Covering a molecule with small reduced density matrices: 6 electrons in 6 orbitals of NaSi⁻ at 6.10 Å

NaSi⁻, with its nuclei 6.10 Å apart along z. We keep 6 electrons in 6 delocalized ROHF/cc-pVTZ orbitals of the triplet, named by their main parts, and freeze the other 20. Filled in the mean field: 1 = s(Si), 2 = s(Na). Half filled: 3 = px(Si), 4 = py(Si). Empty: 5 = pz(Si) − pz(Na), 6 = pz(Si) + pz(Na).

H = Σ h_pq E_pq + ½ Σ (pq|rs)(E_pq E_rs − δ_qr E_ps), where E_pq = a_p†a_q + b_p†b_q, and a and b annihilate up and down electrons. Our bounds are for this finite model, defined by these rounded integrals, with h_pq = h_qp, (pq|rs) = (qp|rs) = (rs|pq) and all others zero. All energies are in millihartree.
h11 = −1684, h22 = −575, h33 = −1322, h44 = −1322, h55 = −1171, h66 = −605, h12 = 12, h15 = 11, h16 = 32, h25 = 210, h26 = −11, h56 = −297
(11|11) = 408, (11|22) = 103, (11|33) = 361, (11|44) = 361, (11|55) = 311, (11|66) = 136, (22|22) = 166, (22|33) = 100, (22|44) = 100, (22|55) = 119, (22|66) = 156, (33|33) = 353, (33|44) = 313, (33|55) = 271, (33|66) = 127, (44|44) = 353, (44|55) = 271, (44|66) = 127, (55|55) = 270, (55|66) = 143, (66|66) = 160
(12|12) = 4, (13|13) = 78, (14|14) = 78, (15|15) = 64, (16|16) = 13, (23|23) = 1, (24|24) = 1, (25|25) = 27, (26|26) = 31, (34|34) = 20, (35|35) = 16, (36|36) = 3, (45|45) = 16, (46|46) = 3, (56|56) = 43
(11|12) = −6, (11|15) = 4, (11|16) = −10, (11|25) = −66, (11|26) = −4, (11|56) = 98, (22|12) = 3, (22|15) = −9, (22|16) = −3, (22|25) = 15, (22|26) = 10, (22|56) = −17, (33|12) = −5, (33|15) = 2, (33|16) = −8, (33|25) = −57, (33|56) = 81, (44|12) = −5, (44|15) = 2, (44|16) = −8, (44|25) = −57, (44|56) = 81, (55|12) = −2, (55|15) = −3, (55|16) = −8, (55|25) = −47, (55|26) = −5, (55|56) = 69, (66|12) = 3, (66|15) = −10, (66|16) = −5, (66|25) = 4, (66|26) = 9, (66|56) = −6
(12|15) = −16, (12|16) = −7, (12|25) = 1, (12|26) = 2, (12|56) = −2, (13|23) = −1, (13|36) = −1, (14|24) = −1, (14|46) = −1, (15|16) = 28, (15|26) = −5, (15|56) = 2, (16|25) = 2, (16|26) = −1, (16|56) = −2, (23|35) = −4, (23|36) = −2, (24|45) = −4, (24|46) = −2, (25|26) = −9, (25|56) = −31, (26|56) = 2, (35|36) = 7, (45|46) = 7

We want to raise a lower bound on the energy E of the lowest triplet by treating small clusters of orbitals exactly. Which clusters should they be, and how much does it matter that they agree where they overlap? The variational 2-RDM (two-electron reduced density matrix) lower bound, or bootstrap, is a semidefinite program. Its unknowns are the one- and two-body moments (expectation values), and it minimizes ⟨H⟩ under conditions that the true state meets. The moments that it finds, the minimizer, need not be those of any state. They can be taken real, and averaged over spin rotations and the changes of orbitals' signs that leave H unchanged. For an open shell, averaging over rotations makes the program smaller but the bound weaker. We start with the sum rules ⟨N⟩ = 6, ⟨E_pq N⟩ = 6⟨E_pq⟩ and ⟨S²⟩ = 2, and with ⟨O†O⟩ ≥ 0 for every O that removes two electrons (the P condition), adds two (Q) or moves one (G). At each step we try several further conditions, and keep the cheapest that gains at least two thirds as much as the best.

For orbital 1, say, α1 = a1†a1, β1 = b1†b1, α1′ = 1 − α1, n1 = E11, m1 = 2 − n1, q1 = n1 − 1, S1 is its spin, and z1 and s1 project on zero and single occupation. A configuration lists the number of electrons in each orbital. The upper bound comes from a truncated configuration-interaction (CI) trial state, here CI in the configurations 221100, 211110, 201120, 201111, 201102, 021120, 211101 and 021111, at −4227.801. Its main configurations, with their weights rounded down, are 221100 83.6%, 211110 6.3%, 201120 3.4%, 201111 3.1%, 201102 1.9%, 021120 0.80%. We build several such states with the help of full CI, which is affordable here, and pick one with a small error. Full CI also guides the search, by showing how much is left to gain. Numbers are computed in floating point unless they are called proved. Proved bounds are rounded outwards. Unproved energies and gains can be off by 1 in their last digit, as we round them so that they add up. Working uses the printed numbers, an expectation value given without working uses the unrounded moments, and a 0 may be a small number rounded.

Step 1. P, Q and G give −4248.611, which leaves a gap of 20.810. We show a few of the moments, rounded, in units of 10⁻³. We mostly pick ones that differ a lot from the trial state's, or that a test below depends on.
moment | meaning | trial state | minimizer
n5 | electrons in orbital 5 | 183 | 515
z1 | s(Si) empty | 10 | 26
m2n5 | holes in s(Na) times electrons in orbital 5 | 265 | 548
m2n6 | holes in s(Na) times electrons in orbital 6 | 145 | 341
S1·S4 | spin correlation of s(Si) and py(Si) | 0 | 11
S2·S5 | spin correlation of s(Na) and orbital 5 | 5 | −133
E62 | an electron from s(Na) to orbital 6 | −104 | −85
Against the trial state, the minimizer changes the terms of H that move no electrons by +15.56. Among the others, it saves most on moving an electron from s(Na) to orbital 6 (−16.34), then an electron from s(Na) to orbital 5 (−10.10).

Erdahl's T1 condition is ⟨O†O + OO†⟩ ≥ 0 for any sum O of products of three annihilators. The three-body terms cancel. T2 is like T1, but for products of a creator followed by two annihilators. The negative eigenvalues of the whole T1 matrix, over spin orbitals, add up to −413 in those units, with most weight on products of the orbitals 226 (23%), 156 (14%), 225 (7%) and 135 (6%). Those of T2 add up to −1065, led by 6†56 (11%), 6†26 (10%), 5†26 (10%) and 1†15 (4%).

To find the numbered tests, we scan thousands of simple inequalities at the minimizer, and pick a few that it breaks, favouring short ones with a large estimated gain.

(1) X = β1′ + β4 − α1′ takes integer values, so X(X − 1) ≥ 0.
⟨½X(X − 1)⟩ = ⟨α1′ − α1′β1′ − α1′β4 + β1′β4⟩ = 27 − 26 − 19 + 11 = −7, which is impossible. The trial state gives 0.

(2) This tests the amplitude for moving an electron from s(Na) to orbital 5 with the T1 operators u = a2b2a6, v = a2b2a5 and w = a2b5a6, writing (u,v) for ⟨u†v + vu†⟩.
(u,u) = ⟨α2β2α6 + α2′β2′α6′⟩ = ⟨α6 + α2′β2′ − α2′α6 − β2′α6⟩ = 93 + 73 − 92 − 79 = −5, which is already impossible
(v,v) = ⟨α2β2α5 + α2′β2′α5′⟩ = ⟨α5 + α2′β2′ − α2′α5 − β2′α5⟩ = 258 + 73 − 181 − 93 = 57
(w,w) = ⟨α2β5α6 + α2′β5′α6′⟩ = ⟨α2′ − α2′β5 − α2′α6 + β5α6⟩ = 281 − 93 − 92 + 69 = 165
(u,v) = ⟨a6†a5 − a6†a5α2′ − a6†a5β2′⟩ = 7 − 0 − (−29) = 36
(u,w) = ⟨−b5†b2α2′ + b5†b2α6⟩ = −57 + (−2) = −59
(v,w) = ⟨a6†b5†b2a5⟩ = 63
For O = 2u − v + w, (O,O) = 4(−5) + 57 + 165 − 4(36) + 4(−59) − 2(63) = −304, which is impossible. The trial state gives 72.

We can ask that a few orbitals have a positive reduced density matrix, with only the electron numbers and spins that the other orbitals can complete. Its higher moments are new unknowns, shared with any other condition on those orbitals.
A condition's cost is its number of Lagrange multipliers: one for an equation or inequality, and r(r + 1)/2 for each spin block with r rows, which makes 2034 for P, Q and G. Its least eigenvalue is that of its matrix at the current minimizer, in the moments' units, with a row for each distinct product of operators. Its gain is the rise in the bound when we add it and solve again. A density matrix has a row for each allowed state. Higher moments are chosen to make the least eigenvalue as large as possible, even where kept conditions share them.
We rank the small sets of orbitals by an estimate of their gain, and try the leading ones and a few others.
condition | cost | least eigenvalue | gain
density matrix of {1,4} | 15 | −5.4 | 1.203
density matrix of {1,2,4} | 103 | −1.4 | 1.297
density matrix of {1,3,4} | 103 | −1.3 | 2.511
density matrix of {1,4,5} | 103 | −1.3 | 1.210
density matrix of {2,5,6} | 103 | −4.8 | 13.937
We keep the density matrix of {2,5,6}, and the gap falls to 6.873.

T2′ extends T2 by letting each of its two squares add its own single annihilators, on any of the same orbitals, to O. Braces limit O to some orbitals. Doublet or quartet limits O to that spin. Three-positivity is ⟨O†O⟩ ≥ 0 for every O with terms of degree one and three, with the three-body moments as new unknowns.
How much of that density matrix was needed? Each of these follows from it, and is tried in its place.
condition | cost | least eigenvalue | gain | part of its gain
T1 on {2,5,6} | 37 | −68 | 8.618 | 62%
quartet T2 on {2,5,6} | 45 | −36 | 0.178 | 1%
density matrices of {2,5}, {2,6} and {5,6} | 45 | −3.9 | 0.156 | 1%
T2′ on {2,5,6} | 606 | −36 | 0.489 | 4%
T1 on {2,5,6} plus T2′ on {2,5,6} | 643 | – | 10.232 | 73%
three-positivity on {2,5,6} | 1094 | −35 | 13.605 | 98%

Step 2. The unit is now 10⁻⁴.
moment | meaning | trial state | minimizer
m1 | holes in s(Si) | 209 | 606
z1 | s(Si) empty | 105 | 292
q3q4 | excess electrons in px(Si) times excess electrons in py(Si) | 0 | −79
S1·S3 | spin correlation of s(Si) and px(Si) | 0 | 150
E51² | a pair from s(Si) to orbital 5 | −1643 | −2508

(3) The spin of px(Si) can couple to s(Si) only while that holds one electron, and S1·S3 is −¾ in a singlet and ¼ in a triplet. So S1·S3 ≤ ¼ s1.
⟨¼ s1 − S1·S3⟩ = ¼(23) − 150 ≈ −144, which is impossible. The trial state gives 0.

(4) X = −q3 − q4, or 2 less the electrons in px(Si) and py(Si), takes integer values, so X² ≥ X.
⟨X⟩ = ⟨−q3 − q4⟩ = −(−148) − (−148) = 296
⟨X²⟩ = ⟨2 − s3 − s4 + 2 q3q4⟩ = 20000 − 9852 − 9852 + 2(−79) = 138
⟨½X(X − 1)⟩ = ½(138) − ½(296) = −79, which is impossible. The trial state gives 0.

An independent density matrix keeps its higher moments to itself, which matters only if it has two or more orbitals in common with another.
condition | cost | least eigenvalue | gain if independent | gain
density matrix of {1,3} | 15 | −72 | – | 1.567
density matrix of {1,4} | 15 | −72 | – | 1.567
density matrix of {3,4} | 15 | −9.8 | – | 0.041
density matrix of {1,2,3} | 103 | −18 | – | 1.601
density matrix of {1,3,4} | 103 | −18 | – | 3.094
density matrix of {1,3,6} | 103 | −18 | – | 1.658
density matrix of {2,4,6} | 103 | −3.8 | 0.000 | 0.000
We keep the density matrix of {1,3,4}, and the gap falls to 3.779.

Step 3.
moment | meaning | trial state | minimizer
m1n5 | holes in s(Si) times electrons in orbital 5 | 371 | 635
m1n6 | holes in s(Si) times electrons in orbital 6 | 48 | 414
S3·S5 | spin correlation of px(Si) and orbital 5 | 90 | 269
S4·S5 | spin correlation of py(Si) and orbital 5 | 90 | 269
E65 | an electron from orbital 5 to orbital 6 | −665 | −695

The negative eigenvalues of T1 add up to −2680, led by 156 (16%), 235 (10%), 245 (10%) and 135 (8%). Those of T2 add up to −8020, led by 2†15 (8%), 2†16 (6%), 2†25 (5%) and 2†23 (4%).

(5) This tests the amplitude for moving an electron from orbital 5 to orbital 6 with the T1 operators u = a1a5b6 and v = a1a5b5.
(u,u) = ⟨α1α5β6 + α1′α5′β6′⟩ = ⟨α1′ − α1′α5 − α1′β6 + α5β6⟩ = 173 − 161 − 102 + 229 = 139
(v,v) = ⟨α1α5β5 + α1′α5′β5′⟩ = ⟨α1′ − α1′α5 − α1′β5 + α5β5⟩ = 173 − 161 − 157 + 555 = 410
(u,v) = ⟨−b6†b5α1′ + b6†b5α5⟩ = −30 + (−243) = −273
For O = 3u + 2v, (O,O) = 9(139) + 4(410) + 12(−273) = −385, which is impossible. The trial state gives 145.

condition | cost | least eigenvalue | gain if independent | gain
density matrix of {1,2,5} | 103 | −4.9 | 0.244 | 0.262
density matrix of {1,2,6} | 103 | −5.5 | 0.281 | 0.327
density matrix of {1,5,6} | 103 | −4.6 | 0.229 | 0.288
density matrix of {3,4,5} | 103 | −0.65 | 0.000 | 0.000
We keep the density matrix of {1,2,6}, and the gap falls to 3.452.

Step 4.
moment | meaning | trial state | minimizer
m1n5 | holes in s(Si) times electrons in orbital 5 | 371 | 596
m1n6 | holes in s(Si) times electrons in orbital 6 | 48 | 328
S3·S5 | spin correlation of px(Si) and orbital 5 | 90 | 259
S4·S5 | spin correlation of py(Si) and orbital 5 | 90 | 259
E65 | an electron from orbital 5 to orbital 6 | −665 | −780
Against the trial state, the minimizer changes the terms of H that move no electrons by +8.68. Among the others, it saves most on moving an electron from orbital 5 to orbital 6 (−2.88), then an electron from s(Na) to orbital 5 (−1.68), then a pair from s(Si) to orbital 5 (−1.52).

(6) This tests a diagonal element of T1 on orbitals 1, 5 and 6, with u = a1a5a6.
(u,u) = ⟨α1α5α6 + α1′α5′α6′⟩ = ⟨α1′ − α1′α5 − α1′α6 + α5α6⟩ = 170 − 153 − 87 + 44 = −26, which is impossible. The trial state gives 8.1.

condition | cost | least eigenvalue | gain if independent | gain
density matrix of {1,2,5} | 103 | −2.4 | 0.080 | 0.118
density matrix of {1,5,6} | 103 | −3.0 | 0.171 | 0.210
density matrix of {2,3,4} | 103 | −1.2 | 0.010 | 0.010
density matrix of {2,3,5} | 103 | −15 | 0.061 | 0.062
We keep the density matrix of {1,5,6}, and the gap falls to 3.242.

In one more step we solve with 4 conditions, but the one that we would keep narrows the gap by only 3%. We stop without it.

These four additions cost 412. Leaving out each addition in turn would lose 14.695, 2.867, 0.249 and 0.210. For comparison, P, Q and G would leave 2.548 with the density matrices of all triples at a cost of 2060, or 9.649 with all of T1 at a cost of 2695, or 16.076 with all of T2′ at a cost of 30201.

For the member of the multiplet with Sz = S, which S₊ annihilates, instead of the average over rotations, P, Q and G alone would cost 5772 and leave an energy gap of 13.807.

For the conditions that we kept, the Lagrange multipliers write H as a constant plus terms with nonnegative expectation values (a sum-of-squares certificate, too long to print). Rounding them and the trial state, checking in exact arithmetic and rounding the result outwards proves −4231.043 ≤ E ≤ −4227.801.
Evaluating the certificate in the trial state shows where the remaining gap is, rounded so as to add up: 0.619 in P, 0.839 in Q, 1.009 in G, 0.271 in the density matrix of {2,5,6}, 0.316 in the density matrix of {1,2,6} and 0.188 in the density matrix of {1,5,6}. The other condition has under 0.001. Full CI gives −4229.308, so 1.507 of the gap is the trial state's own error.